Weighted cluster bounds for the Hubbard model with correlated hopping on the Lieb lattice at n = 2/3

Spin-½ electrons move on an infinite two-dimensional lattice with sites A, B and C in each cell. Each cell's bonds, with the far end's cell offset in brackets, are A–B, A–C, B–A(1,0), C–A(0,1). Coordination numbers are 4 for A, and 2 for B and C.

  H = Σ_bonds [−t T_ij + κ(X_ij + X_ji)] + Σ_sites U d_i,

with T_ij = Σ_σ (c†_iσ c_jσ + h.c.), n_i = n_i↑ + n_i↓, d_i = n_i↑ n_i↓ and X_ij = Σ_σ (c†_iσ c_jσ + h.c.) n_i,−σ. Here t = 1, κ = 0.4 and U = 4. There are n = 2/3 electrons per site, or 2 per cell, and e is the ground-state energy per site. How well do clusters of 2 to 8 sites bound e from below?

Bounds are rounded outwards (lower ones down, upper ones up), and levels are rounded down unless marked “about”. Unless stated otherwise, gaps and percentages come from the printed numbers.

Single bonds. Sharing each site's terms equally among its bonds writes H − μ Σ n_i, with μ = 0.9, as a sum of two-site operators h.
  4 per cell (1 = A, 2 = B): h = −T_12 + 0.4(X_12 + X_21) + d_1 + 2 d_2 − 0.225 n_1 − 0.45 n_2. Its covalent and two ionic singlets form [[−0.675, −0.6√2, −0.6√2], [−0.6√2, 0.55, 0], [−0.6√2, 0, 1.1]]. With N = 0 to 4 electrons the lowest levels are 0, −1.3439, −1.3484, 0.4875 − 0.0125√1217 ≥ 0.0514 and 1.65.
A cell has ⟨Σ n_i⟩ = 2, so e ≥ [4 × (−1.3484) + 0.9 × 2]/3 ≥ −1.1979.

Upper bounds come from trial states. Uncorrelated sites, filled at random so as to minimize just the on-site terms, have energy 0. A Hartree–Fock state (local spins up to 0.37, a net spin of 0.24 per site) gives e ≤ −0.6399. Separate strips holding 15/16 of the bonds, in matrix-product states of bond dimension 120, give e ≤ −0.6753. A gap is the distance from a lower bound to −0.6753, relative to the energy 0.6753 gained over the uncorrelated sites.

Anderson's clusters. Averaging a ground state over the lattice's symmetries keeps its energy and gives equivalent terms equal means. The equivalent sites are B ~ C. So if a cluster operator h has the same total coefficient, for each type of term, as one cell of H − μ Σ n_i, then 3e − 2μ = ⟨h⟩, which is at least the lowest level λ of h over all sectors of particle number and Sᶻ. Each bound has its own best μ, and a cluster's means refer to a mixture of the lowest states of h with the right density. The table gives the lower bound on e when each total is shared equally, and when the shares are optimized. Sites are named by position, so B10 is site B of cell (1,0).
row | sites | shape | bonds | largest sector | equal weights | optimized | gap | seconds
(a) | A00 B00 C00 | path | 2 | 9 | −1.1553 | −1.1553 | 71% | <0.1
(b) | A00 B00 A10 | path | 2 | 9 | −1.1220 | −1.1220 | 66% | <0.1
(c) | B01 C10 A11 B11 | star | 3 | 36 | −0.9344 | −0.9344 | 38% | <0.1
(d) | A00 B00 C00 A01 | path | 3 | 36 | −1.0068 | −0.9851 | 46% | <0.1
(e) | B01 C10 A11 B11 C11 | star | 4 | 100 | −0.8204 | −0.8204 | 21% | <0.1
(f) | A01 B01 C10 A11 B11 C11 | tree | 5 | 400 | −0.8784 | −0.8107 | 20% | 0.9
(g) | B00 B01 A10 B10 C10 A11 B11 | tree | 6 | 1225 | −0.9104 | −0.8809 | 30% | 2
(h) | A01 B01 A10 C10 A11 B11 C11 | tree | 6 | 1225 | −0.8892 | −0.8074 | 20% | 2
(i) | A00 B00 C00 A01 B01 A10 C10 A11 | 8-ring | 8 | 4900 | −0.9014 | −0.9014 | 33% | 2
(j) | A01 B01 A10 C10 A11 B11 C11 A12 | tree | 7 | 4900 | −0.8946 | −0.8024 | 19% | 12
With equal weights (f), (g), (h), (i) and (j) each lose to some smaller cluster. Optimized, (f) with 6 sites beats every equal-weight row. At equal size, optimized (j) beats (i) despite having fewer bonds.

Number the sites as listed, from 1. Row (d) has bonds 12 13 34. Its optimized weights, at μ = 0.53, round to
  h = −1.02 T_12 − 1.75 T_13 − 1.23 T_34 + 0.31 X_12 + 0.69 X_13 + 0.6 X_43 + 0.34 X_21 + 0.79 X_31 + 0.47 X_34 + 3.64 d_1 + 0.36 d_4 + 1.67 d_2 + 6.33 d_3 − 0.43 n_1 − 0.1 n_4 − 0.14 n_2 − 0.92 n_3.
With 0, 1, 2, … electrons the lowest levels are about 0.00, −2.91, −4.015, −4.015, −3.55, −2.44, −0.62, 3.37, 8.82. The proved minimum gives e ≥ [−4.0154 + 0.53 × 2]/3 ≥ −0.9852. A separate certificate, not shown, has less rounded coefficients, and its own minimum over all particle numbers gives −0.9851.

Row (f) has bonds 12 24 34 45 46. Its optimized weights, at μ = 0.43, round to
  h = −0.04 T_12 − 1.01 T_24 − 2.95(T_34 + T_45 + T_46)/3 + 0.05 X_12 + 0.41 X_42 + 1.14(X_43 + X_45 + X_46)/3 − 0.58 X_21 + 2.18(X_34 + X_54 + X_64)/3 − 0.04 d_1 + 4.04 d_4 + 7.95 d_2 + 0.05(d_3 + d_5 + d_6)/3 + 0.02 n_1 − 0.45 n_4 − 0.15 n_2 − 0.71(n_3 + n_5 + n_6)/3.
The levels are about 0.00, −2.32, −3.272, −3.289, −3.295, −3.290, −3.296, −3.23, −3.20, −2.93, −2.43, 1.50, 9.42. The proved minimum gives e ≥ [−3.2960 + 0.43 × 2]/3 = −0.8120. A separate certificate with less rounded coefficients gives −0.8107.

Row (h) has bonds 12 25 34 45 56 57. In its certificate, at μ = 0.46, h is the sum over rows of the coefficient times the average of the operators.
operators | equal share | mean at equal shares (uncertified) | optimized coefficient, rounded
T_ij, total −4:
  T_12, T_34 | 1/3 | 1.04 | −0.11
  T_25, T_45 | 1/3 | 0.66 | −1.99
  T_56, T_57 | 1/3 | 0.88 | −1.9
d_i on A, total 4:
  d_1, d_3 | 2/3 | 0.02 | 0.13
  d_5 | 1/3 | 0.05 | 3.87
d_i on B and C, total 8:
  d_2, d_4 | 1/2 | 0.02 | 7.96
  d_6, d_7 | 1/2 | 0.01 | 0.04
X_ij with i on A, total 1.6:
  X_12, X_34 | 1/3 | 0.17 | 0.02
  X_52, X_54 | 1/3 | 0.16 | 0.73
  X_56, X_57 | 1/3 | 0.26 | 0.85
X_ij with i on B and C, total 1.6:
  X_21, X_43 | 1/3 | 0.18 | −0.53
  X_25, X_45 | 1/3 | 0.12 | 0.73
  X_65, X_75 | 1/3 | 0.10 | 1.4
n_i on A, total −0.46:
  n_1, n_3 | 2/3 | 0.64 | 0.03
  n_5 | 1/3 | 0.64 | −0.49
n_i on B and C, total −0.92:
  n_2, n_4 | 1/2 | 0.63 | −0.43
  n_6, n_7 | 1/2 | 0.73 | −0.49
The levels are about 0.00, −2.31, −3.26, −3.304, −3.342, −3.342, −3.343, −3.319, −3.27, −3.18, −3.10, −2.29, 1.24, 5.22, 9.24. The proved minimum gives e ≥ [−3.3433 + 0.46 × 2]/3 ≥ −0.8078. A separate certificate with less rounded coefficients gives −0.8074. Equal weights let ⟨T_12⟩ exceed ⟨T_25⟩ by 0.38, and the optimum brings both to about 0.76.

Reweighting (h) gains 0.0818, or 38% of its gap at equal weights. By the unrounded bounds of separate runs, reweighting only T_ij gives 19% of that gain, only X_ij gives 14%, only d_i gives 11% and only n_i gives 5%. Reweighting all but T_ij gives 45%, all but X_ij gives 81%, all but d_i gives 79% and all but n_i gives 79%.

The gap 0.1321 of (h) splits among the terms of H by the difference of their uncertified means:
term | coefficient per site | mean in the bound | in the best trial state | part of the gap
T_ij | −4/3 | 0.7644 | 0.6119 | 0.203
d_i on A | 4/3 | 0.0345 | 0.0217 | −0.017
d_i on B and C | 8/3 | 0.0080 | 0.0064 | −0.004
X_ij with i on A | 8/15 | 0.1801 | 0.1129 | −0.036
X_ij with i on B and C | 8/15 | 0.0906 | 0.0645 | −0.014

Result: −0.8024 ≤ e ≤ −0.6753, a gap of 19%. The lower bound comes from row (j), by a separate certificate that is not shown. The best mean-field energy found, −0.6399, is too high by 0.0354 to 0.1625.